An electron in a layer with a magnetic field: Temple and Lehmann bounds

In effective atomic units, H = −½ d²/dz² + 0.03125(z − 3)² acts in the 1D continuum region 0 < z < 6, with ψ = 0 on both walls. A magnetic field B = 0.25 lies in the plane of the walls, and the momentum along them centres its parabola at z = 3. Enclose E, the lowest level.

Bounds, including intermediate ones, are rounded outwards (lower ones down, upper ones up). Gaps and percentages come from the printed numbers.

If E < ρ ≤ E₂, the second level, then (H − E)(H − ρ) ≥ 0. That gives Temple's E ≥ ⟨H⟩ − variance/(ρ − ⟨H⟩) whenever ⟨H⟩ < ρ. Since 9/32 − 0.1875z + 0.03125z² ≥ 0, and the second level without it is at least 0.5483, E₂ ≥ 0.5483. Rounding down, take ρ = 0.54.

Put z = 6x and write ψ = f(x). On 0 < x < 1,
  Hf = [−4f″ + (81 − 324x + 324x²)f]/288.
The measure is dx, and f needs f(0) = 0 and f(1) = 0. The first three basis functions are
  f₁ = x − x²,  Hf₁ = 1/36 + (9/32)x − (45/32)x² + (9/4)x³ − (9/8)x⁴
  f₂ = x² − x³,  Hf₂ = −1/36 + (1/12)x + (9/32)x² − (45/32)x³ + (9/4)x⁴ − (9/8)x⁵
  f₃ = x³ − x⁴,  Hf₃ = −(1/12)x + (1/6)x² + (9/32)x³ − (45/32)x⁴ + (9/4)x⁵ − (9/8)x⁶
i, j | ⟨fᵢ, fⱼ⟩ | ⟨fᵢ, Hfⱼ⟩ | ⟨Hfᵢ, Hfⱼ⟩
1, 1 | 1/30 | 361/60480 | 8233/5806080
1, 2 | 1/60 | 361/120960 | 8233/11612160
2, 2 | 1/105 | 139/60480 | 2543/2280960
1, 3 | 1/105 | 37/20160 | 11047/15966720
2, 3 | 1/168 | 139/80640 | 282629/255467520
3, 3 | 1/252 | 43/29568 | 694501/553512960

Alone, f₁ has ⟨H⟩ = 361/2016 ≈ 0.17907 and variance 0.010475. Subtracting 0.010475/0.36093 ≈ 0.02902 gives E ≥ 0.1500.
The 2×2 secular equation 193536ε² − 165696ε + 23465 = 0 has roots 0.17907 and 0.67709 (rounded up), so E ≤ 0.17907. Lehmann's vector, which maximizes the Temple bound, is near
  f = f₁ = x − x²,
  Hf = 1/36 + (9/32)x − (45/32)x² + (9/4)x³ − (9/8)x⁴,
with ⟨H⟩ = 361/2016 ≈ 0.17907 and variance 0.010475. Subtracting 0.010475/0.36093 ≈ 0.02902 gives E ≥ 0.1500.
The 3×3 secular equation ε³ − 2.386048ε² + 1.422135ε − 0.1794428 ≈ 0 has roots 0.17249, 0.67709 and 1.5365 (rounded up), so E ≤ 0.17249. Lehmann's vector is near
  f = f₁ + 2f₂ − 2f₃ = x + x² − 4x³ + 2x⁴,
  Hf = −1/36 + (59/96)x − (113/96)x² − (9/8)x³ + (99/16)x⁴ − (27/4)x⁵ + (9/4)x⁶,
with ⟨H⟩ = 7841/45408 ≈ 0.17268 and variance 0.001159. Subtracting 0.001159/0.3673 ≈ 0.00316 gives E ≥ 0.16952.

More polynomials close the gap, which is given relative to Δ = E₂ − E ≈ 0.454:
functions | Ritz upper | Temple with Ritz's vector | Lehmann lower | gap/Δ | seconds
1 | 0.180 | 0.150 | 0.150 | 0.066 | 0.002
2 | 0.180 | 0.150 | 0.150 | 0.066 | 0.002
3 | 0.1725 | 0.1671 | 0.1699 | 0.0057 | 0.004
4 | 0.1725 | 0.1671 | 0.1699 | 0.0057 | 0.005
6 | 0.172235 | 0.172149 | 0.172198 | 8.1e-5 | 0.01
8 | 0.17223296 | 0.17223153 | 0.17223243 | 1.2e-6 | 0.01
11 | 0.1722329384120 | 0.1722329383808 | 0.1722329384034 | 1.9e-11 | 0.02

The lower bound that each floor gives, with three functions (the last is min Hψ/ψ for a polynomial with one node):
floor | ρ | Lehmann
potential's minimum | 0.5483 | 0.16997
local energy | 0.626 | 0.17049
At ρ = 0.54, raising the lower bound from 0.1699 to 0.1722329384034 closes 90% of the 3-function gap.

Local-energy bounds on the same level as the outer wall moves:
outer wall's z | lower | upper
4.2 | 0.32081 | 0.32082
5.4 | 0.20037 | 0.20038
6 | 0.17223 | 0.17224
7.8 | 0.14606 | 0.14607